Density-matrix conditions for an eight-site piece of the triangular lattice in the Hubbard model

The sites, with one orbital each, lie on a triangular grid:

   1       2
 3   4   5   6
   7       8

The 11 nearest-neighbour bonds are 3–4–5–6, 1–3, 1–4, 2–5, 2–6, 3–7, 4–7, 5–8 and 6–8. The Hamiltonian is H = −t Σ hᵢⱼ + U Σ nᵢ↑nᵢ↓, where hᵢⱼ = Σσ (c†ᵢσ cⱼσ + h.c.) hops along a bond. Here t = 1 and U = 2, so energies are in units of t.

We bound E₀, the lowest energy of this finite lattice model with eight electrons and any spin, by minimizing ⟨H⟩ under conditions that every two-electron density matrix obeys. The dual solutions are verified in interval arithmetic.

Bounds are rounded outwards (lower ones down, upper ones up). Gaps, gains and their percentages come from the printed numbers.

The one-electron levels are −2.935, −2.303, 0 (twice), 0.463, 1.303, 1.473 and 2, so eight free electrons close a shell below a gap of 0.463. The best determinant found, which breaks spin symmetry with |n↑ − n↓| up to 0.61, gives E₀ ≤ −6.277 and a Lanczos vector of spin 0 over 4900 determinants gives E₀ ≤ −6.653, a correlation energy of 0.376.

Averaged over spin rotations and the eight permutations of the sites that preserve H, the one- and two-electron density matrices have 269 distinct entries, which fix ⟨H⟩ and are tied by ⟨Σnᵢ⟩ = 8 and ⟨c†c(Σnᵢ − 8)⟩ = 0. Condition D asks for ⟨A†A⟩ ≥ 0 for every combination A of products cc, which gives blocks of 36 singlet and 28 triplet pairs. Alone, it lets all 28 electron pairs take the ground state of two electrons with the one-body terms divided by 7. That energy is at least −0.7688 for a singlet and −0.7484 for a triplet, so E₀ ≥ 28×(−0.7688) = −21.5264. This puts 6.40 electrons in one orbital.

Q does the same for c†c†, and G for c†c less a constant, with 64 charge and 64 spin operators. T1 and T2 ask for ⟨A†A + AA†⟩ ≥ 0 with A made of ccc or of c†cc, in which three-electron terms cancel; T2 has 512 spin-½ and 224 spin-3/2 operators. Symmetry splits the blocks further.

conditions | largest block | seconds | E₀ ≥ | gap/correlation energy
DQ | 14 | 0.09 | −7.649 | 265%
DG | 20 | 0.2 | −7.149 | 132%
DQG | 20 | 0.2 | −6.973 | 85%
DQG + T1 | 47 | 0.5 | −6.845 | 51%
DQG + T2 terms within a bond | 24 | 0.3 | −6.973 | 85%
DQG + T2 terms on any two sites | 54 | 0.5 | −6.944 | 77%
DQG + T1 + T2 | 144 | 3.7 | −6.753 | 27%

The optima found violate the missing conditions by these lowest eigenvalues, for A with a unit vector of coefficients over distinct products of spin orbitals.

optimum | Q (singlet, triplet) | G (charge, spin) | T1 (spin ½, 3/2) | T2 (spin ½, 3/2)
D | −2.9, −2.9 | −8.9, −19 | −3.0, −3.0 | −19, −19
DQ | imposed | −0.16, −0.18 | −0.083, −0.037 | −0.26, −0.22
DG | −0.14, −0.0051 | imposed | −0.16, −0.014 | −0.15, −0.031
DQG | imposed | imposed | −0.029, −0.021 | −0.051, −0.026
DQG + T1 | imposed | imposed | imposed | −0.015, −0.015

A most violated T2 operator at the DQG optimum has 0.3%, 56.0% and 43.7% of its weight on one, two and three sites. Of the 0.220 that T1 and T2 gain together, T1 alone brings 58% and T2 within bonds 0%. Taking one block out of DQG lowers its unrounded bound by 0.183 for G's spin block, 0.170 for Q's singlets, 0.098 for D's singlets, 0.019 for G's charge block, 0.003 for Q's triplets and 0.001 for D's triplets. Some of the uncertified optimal moments compare with the symmetry-averaged trial state's as follows.

moment | DQ | DQG | all five | trial state
⟨n₁⟩ | 1.069 | 1.079 | 1.080 | 1.091
⟨n₃⟩ | 0.912 | 0.902 | 0.902 | 0.914
⟨n₄⟩ | 0.951 | 0.940 | 0.938 | 0.904
⟨n₁↑n₁↓⟩ | 0.125 | 0.173 | 0.191 | 0.208
⟨n₃↑n₃↓⟩ | 0.063 | 0.104 | 0.121 | 0.136
⟨n₄↑n₄↓⟩ | 0.076 | 0.129 | 0.151 | 0.149
⟨h₁₃⟩ | 0.989 | 0.968 | 0.975 | 0.953
⟨h₁₄⟩ | 0.716 | 0.745 | 0.751 | 0.801
⟨h₃₄⟩ | 0.714 | 0.741 | 0.740 | 0.767
⟨h₄₅⟩ | 0.955 | 0.958 | 0.979 | 0.904
⟨S₁·S₃⟩ | −0.316 | −0.193 | −0.177 | −0.190
⟨S₁·S₄⟩ | −0.145 | −0.108 | −0.101 | −0.144
⟨S₃·S₄⟩ | −0.150 | −0.062 | −0.057 | −0.047
⟨S₄·S₅⟩ | −0.280 | −0.121 | −0.125 | −0.077
natural occupation 3 | 1.419 | 1.403 | 1.399 | 1.442
natural occupation 4 | 1.419 | 1.403 | 1.399 | 1.442
natural occupation 5 | 1.090 | 1.046 | 1.044 | 0.994
natural occupation 6 | 0.073 | 0.110 | 0.105 | 0.095

As the electron number N varies, the first three rungs give these lower bounds.

N | best determinant | trial spin | E₀ ≤ | DQ | DG | DQG | last gap/correlation energy
4 | −9.4197 | 0 | −9.6043 | −9.808 | −9.6086 | −9.6067 | 1.3%
5 | −9.085 | 1/2 | −9.296 | −9.830 | −9.416 | −9.401 | 50%
6 | −8.751 | 0 | −8.987 | −9.607 | −9.130 | −9.112 | 53%
7 | −7.678 | 1/2 | −7.947 | −8.792 | −8.259 | −8.206 | 96%
8 | −6.277 | 0 | −6.653 | −7.649 | −7.149 | −6.973 | 85%
9 | −4.853 | 1/2 | −5.310 | −6.169 | −5.727 | −5.532 | 49%
10 | −3.216 | 0 | −3.731 | −4.358 | −3.984 | −3.794 | 12%